Stacking of close-packed layers, with V₂, V₃, V₅ and V₆

An infinite stack of close-packed layers has each layer in position A, B or C, unlike the one below. Let δₖ be 1 if layers i − k and i have the same position, and 0 otherwise. The energy is the sum over i of w = V₂δ₂ + V₃δ₃ + V₅δ₅ + V₆δ₆. Bound the least energy per layer, E₀, over all sequences, for (V₂, V₃, V₅, V₆) = (−2, −1, 2, 2), (1, 1, 2, 1) and (3, 3, −1, −1).

Call a layer h if its two neighbours have the same position, and c otherwise. Then δ₂ = 1 after h, δ₃ = 1 after cc, δ₅ = 1 after ccch, cchh, chhc, hccc or hhcc and δ₆ = 1 after ccccc, cchcc, chcch, chchh, chhhc, hcchc, hchch, hchhh, hhchc, hhhch or hhhhh. A sequence is a walk v → v′ on 16 states, the last four symbols, and w(x) is the cost of appending x. For any function u, u(v′) − u(v) telescopes, so E₀ ≥ min [w + u(v′) − u(v)] over all steps. Any cycle's mean cost is an upper bound, and the best u reaches the minimum mean cycle.

For (−2, −1, 2, 2), no step is cheaper than appending h to cchc, so E₀ ≥ −2. Howard's policy iteration chooses one step p from each state, at first the cheapest. It keeps the best cycle, reroutes the states that miss it, and solves u(v) = w − (cycle mean) + u(v′) along p. The next round takes the steps of least w + u(v′). The table gives each round's p, after rerouting, and its u.

v | w(c) | w(h) | p₁ | u₁ | p₂ | u₂
cccc | 1 | 0 | h | 7/5 | h | 5/3
ccch | 0 | 0 | c | 3/5 | h | 5/6
cchc | 1 | −2 | h | −1/5 | h | 7/6
cchh | 2 | −2 | h | −6/5 | h | 0
chcc | 1 | 0 | h | 2/5 | h | 5/3
chch | 0 | 0 | c | 1 | c | 7/3
chhc | 1 | −2 | h | −8/5 | h | −1/3
chhh | 2 | −2 | h | 0 | h | 7/6
hccc | −1 | 0 | c | 6/5 | c | 3/2
hcch | 2 | 0 | h | −2/5 | h | 5/6
hchc | −1 | 0 | c | 1/5 | c | 3/2
hchh | 2 | 0 | h | 4/5 | h | 2
hhcc | 1 | −2 | h | −8/5 | h | −1/3
hhch | 2 | −2 | h | −2/5 | h | 5/6
hhhc | 1 | 0 | h | 2/5 | c | 3/2
hhhh | 0 | 0 | c | 6/5 | c | 7/3

Gaps are relative to the full range of the energy per layer, from the minimum to the maximum mean cycle, 11/6.
Round 1: repeating (hchhh) = 15R gives E₀ ≤ −4/5. The worst step, ccch → cchh, gives E₀ ≥ −6/5 − 3/5 = −9/5, a gap of 55%.
Round 2: repeating (hhcchh) = 18R gives E₀ ≤ −5/6. Take u = u₂. Then no excess Δ = w + u(v′) − u(v) + 5/6 is negative:

v | u | Δ(c) | Δ(h)
cccc | 5/3 | 11/6 | 0
ccch | 5/6 | 7/6 | 0
cchc | 7/6 | 7/3 | 0
cchh | 0 | 5/2 | 0
chcc | 5/3 | 5/3 | 0
chch | 7/3 | 0 | 1/2
chhc | −1/3 | 11/6 | 0
chhh | 7/6 | 19/6 | 0
hccc | 3/2 | 0 | 1/6
hcch | 5/6 | 19/6 | 0
hchc | 3/2 | 0 | 5/3
hchh | 2 | 1/2 | 0
hhcc | −1/3 | 11/3 | 0
hhch | 5/6 | 7/2 | 0
hhhc | 3/2 | 0 | 1/6
hhhh | 7/3 | 0 | 5/6

Δ vanishes along hhhh → hhhc → hhcc → hcch → cchh → chhh → hhhh, which repeats (cchhhh), the polytype 18R with layers ABCACACABCBCBCABAB, so E₀ = (4V₂ + V₃ + 2V₅)/6 = −5/6. No other cycle ties. A cheapest fault, …(cchhhh) chhhh (cchhhh)…, pays 1/6 on hhhc → hhch. Now vary V₃ alone. As E₀ is concave, certificates at the crossings and limits (not shown) prove the whole table.

a ground state | E₀ | range
(c) = 3C | 2 + V₃ | V₃ ≤ −7/2
(cccchch) = 7H | 3V₃/7 | −7/2 ≤ V₃ ≤ −28/11
(cchhhh) = 18R | (V₃ − 4)/6 | −28/11 ≤ V₃ ≤ −4/5
(chhhh) = 15R | −4/5 | V₃ ≥ −4/5

For (1, 1, 2, 1), no step is cheaper than appending c to ccch, so E₀ ≥ 0.

v | w(c) | w(h) | p₁ | u₁ | p₂ | u₂
cccc | 2 | 3 | h | 1 | h | 1
ccch | 0 | 3 | c | −1 | c | −1
cchc | 2 | 1 | h | 0 | h | 0
cchh | 2 | 1 | h | 2 | h | 1
chcc | 3 | 2 | h | 1 | h | 1
chch | 0 | 2 | c | 0 | c | 0
chhc | 3 | 1 | h | 1 | h | 1
chhh | 1 | 1 | c | 2 | h | 1
hccc | 1 | 3 | c | 1 | c | 1
hcch | 1 | 3 | c | 0 | c | 0
hchc | 1 | 2 | c | 1 | c | 1
hchh | 2 | 2 | c | 2 | c | 2
hhcc | 3 | 1 | h | 0 | h | 0
hhch | 1 | 1 | c | 1 | c | 1
hhhc | 3 | 2 | h | 2 | h | 2
hhhh | 0 | 2 | c | 1 | c | 1

Gaps are relative to the full range, 9/5.
Round 1: repeating (hcchc) = 15R gives E₀ ≤ 1. The worst step, chhh → hhhh, gives E₀ ≥ 1 + 1 − 2 = 0, a gap of 56%.
Round 2: repeating (hcchc) = 15R gives E₀ ≤ 1. Take u = u₂. Then no excess Δ = w + u(v′) − u(v) − 1 is negative:

v | u | Δ(c) | Δ(h)
cccc | 1 | 1 | 0
ccch | −1 | 0 | 4
cchc | 0 | 2 | 0
cchh | 1 | 1 | 0
chcc | 1 | 2 | 0
chch | 0 | 0 | 3
chhc | 1 | 1 | 0
chhh | 1 | 1 | 0
hccc | 1 | 0 | 0
hcch | 0 | 0 | 3
hchc | 1 | 0 | 0
hchh | 2 | 0 | 0
hhcc | 0 | 3 | 0
hhch | 1 | 0 | 1
hhhc | 2 | 0 | 0
hhhh | 1 | 0 | 1

Δ vanishes along chch → hchc → chch, which repeats (ch), the polytype 4H with layers ABCB, so E₀ = (V₂ + V₆)/2 = 1. Other cycles, such as (cchch) = 15R, have no excess either. In all, 6 steps on 5 states lie on such cycles. The largest eigenvalue of their adjacency matrix is the root 1.2365 of x⁵ − x³ − 1, whose logarithm, 0.212, is the residual entropy per layer. Now vary V₆ alone.

a ground state | E₀ | range
(cch) = 6H | (2 + 3V₆)/3 | V₆ ≤ −1/3
(ch) = 4H | (1 + V₆)/2 | −1/3 ≤ V₆ ≤ 1
(cchch) = 15R | (3 + 2V₆)/5 | 1 ≤ V₆ ≤ 12/7
(cccchch) = 7H | 9/7 | V₆ ≥ 12/7

For (3, 3, −1, −1), no step is cheaper than appending c to cchh, so E₀ ≥ −1.

v | w(c) | w(h) | p₁ | u₁ | p₂ | u₂ | p₃ | u₃
cccc | 2 | 2 | h | 2 | h | 2 | h | 1
ccch | 0 | 2 | h | 1 | h | 1 | h | 0
cchc | 2 | 3 | c | 4 | h | 2 | h | 2
cchh | −1 | 3 | h | 0 | h | 0 | c | −1
chcc | 2 | 2 | c | 3 | c | 3 | h | 1
chch | 0 | 2 | c | 0 | c | 0 | c | 0
chhc | 2 | 3 | c | 4 | h | 1 | h | 1
chhh | −1 | 3 | c | −2 | c | −2 | c | −2
hccc | 3 | 2 | h | 2 | h | 2 | h | 1
hcch | −1 | 2 | c | 2 | h | 1 | c | 0
hchc | 3 | 2 | h | 1 | h | 1 | h | 1
hchh | −1 | 2 | h | −1 | h | −1 | h | −1
hhcc | 2 | 3 | c | 3 | c | 3 | c | 2
hhch | −1 | 3 | c | −1 | c | −1 | c | −1
hhhc | 2 | 2 | h | 0 | h | 0 | h | 0
hhhh | 0 | 2 | c | −1 | c | −1 | c | −1

Gaps are relative to the full range, 7/6.
Round 1: repeating (ch) = 4H gives E₀ ≤ 1. The worst step, chhc → hhch, gives E₀ ≥ 3 − 1 − 4 = −2, a gap of 257%.
Round 2: repeating (ch) = 4H gives E₀ ≤ 1. A worst step, cchh → chhc, gives E₀ ≥ −1 + 1 = 0, a gap of 86%.
Round 3: repeating (ch) = 4H gives E₀ ≤ 1. Take u = u₃. Then no excess Δ = w + u(v′) − u(v) − 1 is negative:

v | u | Δ(c) | Δ(h)
cccc | 1 | 1 | 0
ccch | 0 | 1 | 0
cchc | 2 | 0 | 0
cchh | −1 | 0 | 1
chcc | 1 | 1 | 0
chch | 0 | 0 | 0
chhc | 1 | 2 | 0
chhh | −2 | 0 | 3
hccc | 1 | 2 | 0
hcch | 0 | 0 | 0
hchc | 1 | 2 | 0
hchh | −1 | 0 | 0
hhcc | 2 | 0 | 0
hhch | −1 | 0 | 2
hhhc | 0 | 3 | 0
hhhh | −1 | 0 | 1

Δ vanishes along chch → hchc → chch, which repeats (ch), the polytype 4H with layers ABCB, so E₀ = (V₂ + V₆)/2 = 1. Other cycles, such as (cch) = 6H, (chchh) = 10H and (chchhh) = 6H, have no excess either. In all, 12 steps on 10 states lie on such cycles. The largest eigenvalue of their adjacency matrix is the root 1.3247 of x³ − x − 1, whose logarithm, 0.281, is the residual entropy per layer. Now vary V₆ alone.

a ground state | E₀ | range
(cch) = 6H | 2 + V₆ | V₆ ≤ −1
(ch) = 4H | (3 + V₆)/2 | −1 ≤ V₆ ≤ −1/5
(ccchh) = 5H | 7/5 | V₆ ≥ −1/5